4 to 23 fermions held together by a power-law potential in two dimensions

N identical fermions move in the two-dimensional continuum at zero total momentum, with H = Σpᵢ²/2m + Σv(rᵢⱼ) over all pairs and v(r) = r³. Units are ħ = m = 1. They have two spin states. Bound the bottom E of the spectrum when these hold 3 + 1, 5 + 4, 10 + 2 or 15 + 8 particles.

Bounds are rounded outwards (lower ones down, upper ones up), with each boson energy in the summary rounded up. Gaps come from the printed numbers.

Pairs. At zero total momentum H is the sum over pairs of ap² + v with a = 2/N (Hall–Post), so an even pair is above that operator's lowest even level, and an odd pair above its lowest odd one. Even pairs outnumber odd ones by at most Σ(column − row) over the Young diagram whose columns are the spin populations.
Stars. H is also half the sum, over each choice of a central particle, of the others moving independently around it in ap² + v with a = 1/(N − 1) (Lévy-Leblond). They must fill its levels by Pauli's rule. Let Fₙ be the sum of the lowest n states; labels such as 1p count the levels within a partial wave. A spin state with n particles then contributes [(N − n)Fₙ + nFₙ₋₁]/2.
Upper bounds come from determinants of oscillator orbitals, the lowest being exp(−r²/2s), filled in the order x, y, xx, xy, …. With Q quanta, their internal kinetic energy is (Q + (N − 1))/2s, and their potential energy is a sum of Talmi integrals Iₖ, the means of v in the densities r²ᵏ exp(−r²/2s). As v is convex in r², any tangent α + λr² lies below it, and that solvable problem bounds E from the same side (envelope theory).

N = 3 + 1. At a = 1/2 the even and odd levels are at least 1.443 and 3.160. The diagram gives −2, so at least 4 of the 6 pairs are odd, and E ≥ 2 × 1.443 + 4 × 3.160 ≥ 15.52. At a = 1/3 the lowest states are at or above 1.131 (1s) and 2.477 (1p ×2), so E ≥ 0.5 F₃ + 1.5 F₂ + 1.5 F₁ = 0.5 × 6.085 + 1.5 × 3.608 + 1.5 × 1.131 ≥ 10.15. The determinant has Q = 2 and ⟨H⟩ = 2.5/s + 2I₀ + 4I₁. At s = 0.267, I₀, I₁, … ≈ 0.5187, 1.297, so ⟨H⟩ ≈ 9.363 + 6.225 and E ≤ 15.59. The tangent at r = 0.985 has α ≈ −0.4778 and λ ≈ 1.478, so E ≥ 6α + 5√(8λ) ≥ 14.32.

N = 5 + 4. At a = 2/9 the even and odd levels are at least 0.887 and 1.942. The diagram gives −12, so at least 24 of the 36 pairs are odd, and E ≥ 12 × 0.887 + 24 × 1.942 ≥ 57.25. At a = 1/8 the lowest states are at or above 0.628 (1s), 1.375 (1p ×2) and 2.196 (1d ×2), so E ≥ 2 F₅ + 5 F₄ + 2 F₃ = 2 × 7.770 + 5 × 5.574 + 2 × 3.378 ≥ 50.16. The determinant has Q = 10 and ⟨H⟩ = 9/s + (567/64)I₀ + (333/16)I₁ − (99/32)I₂ + (117/16)I₃ + (135/64)I₄. At s = 0.181, I₀, I₁, … ≈ 0.28953, 0.72383, 1.2667, 1.9001, 2.6126, so ⟨H⟩ ≈ 49.72 + 33.12 and E ≤ 82.84. The tangent at r = 0.944 has α ≈ −0.4206 and λ ≈ 1.416, so E ≥ 36α + 18√(18λ) ≥ 75.73.

N = 10 + 2. At a = 1/6 the even and odd levels are at least 0.746 and 1.634. The diagram gives −44, so at least 55 of the 66 pairs are odd, and E ≥ 11 × 0.746 + 55 × 1.634 ≥ 98.0. At a = 1/11 the lowest states are at or above 0.518 (1s), 1.136 (1p ×2), 1.814 (1d ×2), 1.883 (2s), 2.536 (1f ×2) and 2.639 (2p ×2), so E ≥ F₁₀ + 5 F₉ + 5 F₂ + F₁ = 1 × 18.651 + 5 × 16.012 + 5 × 1.654 + 1 × 0.518 ≥ 107.4. The determinant has Q = 21 and ⟨H⟩ = 16/s + (15/2)I₀ + (103/2)I₁ − (103/2)I₂ + (173/2)I₃ − 58I₄ + 30I₅. At s = 0.154, I₀, I₁, … ≈ 0.2272, 0.5681, 0.9941, 1.491, 2.050, 2.665, so ⟨H⟩ ≈ 103.9 + 69.8 and E ≤ 173.7. The tangent at r = 0.988 has α ≈ −0.4822 and λ ≈ 1.482, so E ≥ 66α + 32√(24λ) ≥ 159.0.

N = 15 + 8. At a = 2/23 the even and odd levels are at least 0.505 and 1.106. The diagram gives −125, so at least 189 of the 253 pairs are odd, and E ≥ 64 × 0.505 + 189 × 1.106 ≥ 241.3. At a = 1/22 the lowest states are at or above 0.342 (1s), 0.749 (1p ×2), 1.196 (1d ×2), 1.242 (2s), 1.673 (1f ×2), 1.741 (2p ×2), 2.173 (1g ×2), 2.256 (2d ×2) and 2.287 (3s), so E ≥ 4 F₁₅ + 7.5 F₁₄ + 7.5 F₈ + 4 F₇ = 4 × 23.447 + 7.5 × 21.160 + 7.5 × 8.820 + 4 × 7.147 ≥ 347.2. The determinant has Q = 54 and ⟨H⟩ ≈ 38/s + 5764.8 s^(3/2). At s = 0.114, ⟨H⟩ ≈ 333.33 + 221.89 and E ≤ 555.3. The tangent at r = 0.93 has α ≈ −0.4022 and λ ≈ 1.395, so E ≥ 253α + 76√(46λ) ≥ 507.0.

Summary. The first bound puts every pair in the even level. The gap is between the best lower bound and the upper one, relative to the trial state's kinetic energy.
N | no Pauli rule | parity | stars | envelope | upper bound | gap
3 + 1 | 8.65 | 15.52 | 10.15 | 14.32 | 15.59 | 0.75% (parity)
5 + 4 | 31.93 | 57.25 | 50.16 | 75.73 | 82.84 | 14% (envelope)
10 + 2 | 49.2 | 98.0 | 107.4 | 159.0 | 173.7 | 14% (envelope)
15 + 8 | 127.7 | 241.3 | 347.2 | 507.0 | 555.3 | 14% (envelope)
Subtracting the energy of a Gaussian state of as many bosons proves that antisymmetry costs at least 15.52 − 8.70 = 6.82 for N = 4, 75.73 − 32.08 = 43.65 for N = 9, 159.0 − 49.5 = 109.5 for N = 12 and 507.0 − 128.4 = 378.6 for N = 23.